Rydberg blockade on a 17-site patch of the triangular lattice, at detuning Δ = 4

17 atoms sit on a triangular grid of spacing 1 (dots are empty):
   .   1   .   .
 .   2   3   4   .
   5   6   7   8
 9  10  11  12  13
  14  15  16  17
A radius of 1.9 blockades 61 pairs. No such pair may be doubly excited. In units of half the Rabi frequency, H = −Σ σˣᵢ − Δk on the allowed configurations, where k counts excited atoms and Δ = 4. Bound the lowest energy E₀.

Bounds, including those on Hψ/ψ, ⟨k⟩ and the cliques' levels, are rounded outwards (lower ones down, upper ones up). Widths come from the printed bounds.

Keeping the blockade only inside the cliques {1,4}, {2,3,5,6}, {7,12,13,16}, {8,11,17}, {9,10,14,15} enlarges the space, which can only lower the energy. Each clique is then a superatom whose drive grows as √size, with lowest level −(4 + √(16 + 4×4))/2 > −4.829, −(4 + √(16 + 4×3))/2 > −4.646 and −(4 + √(16 + 4×2))/2 > −4.45, so E₀ ≥ −3×4.829 − 4.646 − 4.45 = −23.583.

Off-diagonal elements are ≤ 0, so E₀ ≥ min Hψ/ψ for any ψ > 0 (Barta). The N(k) configurations with k excitations leave at most F(k) atoms free to be excited. Take ψ = 1.38ᵏ. Then Hψ/ψ (last column) is lowest for an excited set that leaves the most free:
k | N | such a set | its free atoms | F | −k/1.38 − 4k − 1.38F ≥
0 | 1 | {} | {1…17} | 17 | −23.46
1 | 17 | {1} | {5,7…17} | 12 | −21.29
2 | 75 | {1,5} | {7,8,12,13,15,16,17} | 7 | −19.11
3 | 100 | {1,5,15} | {7,8,13,17} | 4 | −19.7
4 | 30 | {1,5,7,15} | {17} | 1 | −20.28
5 | 2 | {1,5,7,15,17} | {} | 0 | −23.63
So this ψ gives E₀ ≥ −23.63. From above, ψ = 11.3ᵏ weights the rows by N×127.69ᵏ, mostly k = 4 (10.5%) and k = 5 (89.2%). The unrounded weights give ⟨k⟩ ≥ 4.889, so E₀ ≤ −(4 + 2/11.3)⟨k⟩ ≤ −20.42.

Now let ψ be any function of k. Barta gives E₀ ≥ −21.48 if every ratio r(k) = ψ(k+1)/ψ(k) has F(k)r(k) ≤ 21.48 − 4k − k/r(k−1). Rounding each down:
  r(0) = 21.48/17 → 1.263
  r(1) = (21.48 − 4 − 1/1.263)/12 → 1.39
  r(2) = (21.48 − 8 − 2/1.39)/7 → 1.72
  r(3) = (21.48 − 12 − 3/1.72)/4 → 1.933
  r(4) = (21.48 − 16 − 4/1.933)/1 → 3.41
and finally 21.48 − 20 − 5/3.41 ≈ 0.014 ≥ 0. This is a tridiagonal eigenproblem with squared off-diagonals (k+1)F(k) = 17, 24, 21, 16, 5. Rayleigh's upper bound replaces F(k) by its mean (k+1)N(k+1)/N(k), giving 17, 2²×75/17 ≈ 17.6, 3²×100/75 ≈ 12.0, 4²×30/100 ≈ 4.80, 5²×2/30 ≈ 1.67.

Barta's and Rayleigh's bounds, each optimized separately, with parameters counted after symmetry and widths relative to the 1.1838 that driving provably gains below −20:
  ψ(k), from the two tridiagonal eigenvalues (5 parameters): [−21.4708, −20.4398], 87%
  a factor per excited atom (17 parameters): [−22.5892, −21.1835], 119%
  × a function of k (21 parameters): [−21.3582, −21.1836], 15%
  × a factor per free atom (38 parameters, 0.1 s): [−21.2140, −21.1837], 2.6%
  × pair factors at distance 2 in the blockade graph (96 parameters, 0.3 s): [−21.1883, −21.1837], 0.39%
  eigenvector (all 225 configurations): [−21.1839, −21.1838]

Eigenvectors also give E₀ ≥ −20.0047 at Δ = 3.75 and −22.3704 at 4.25. By concavity in Δ, the ground state's ⟨k⟩ lies between 4(21.1838 − 20.0047) = 4.7164 and 4(22.3704 − 21.1838) = 4.7464. So a measurement finds one of the 2 maximum independent sets with probability ≥ ⟨k⟩ − 4 ≥ 0.7164 (numerically 0.76).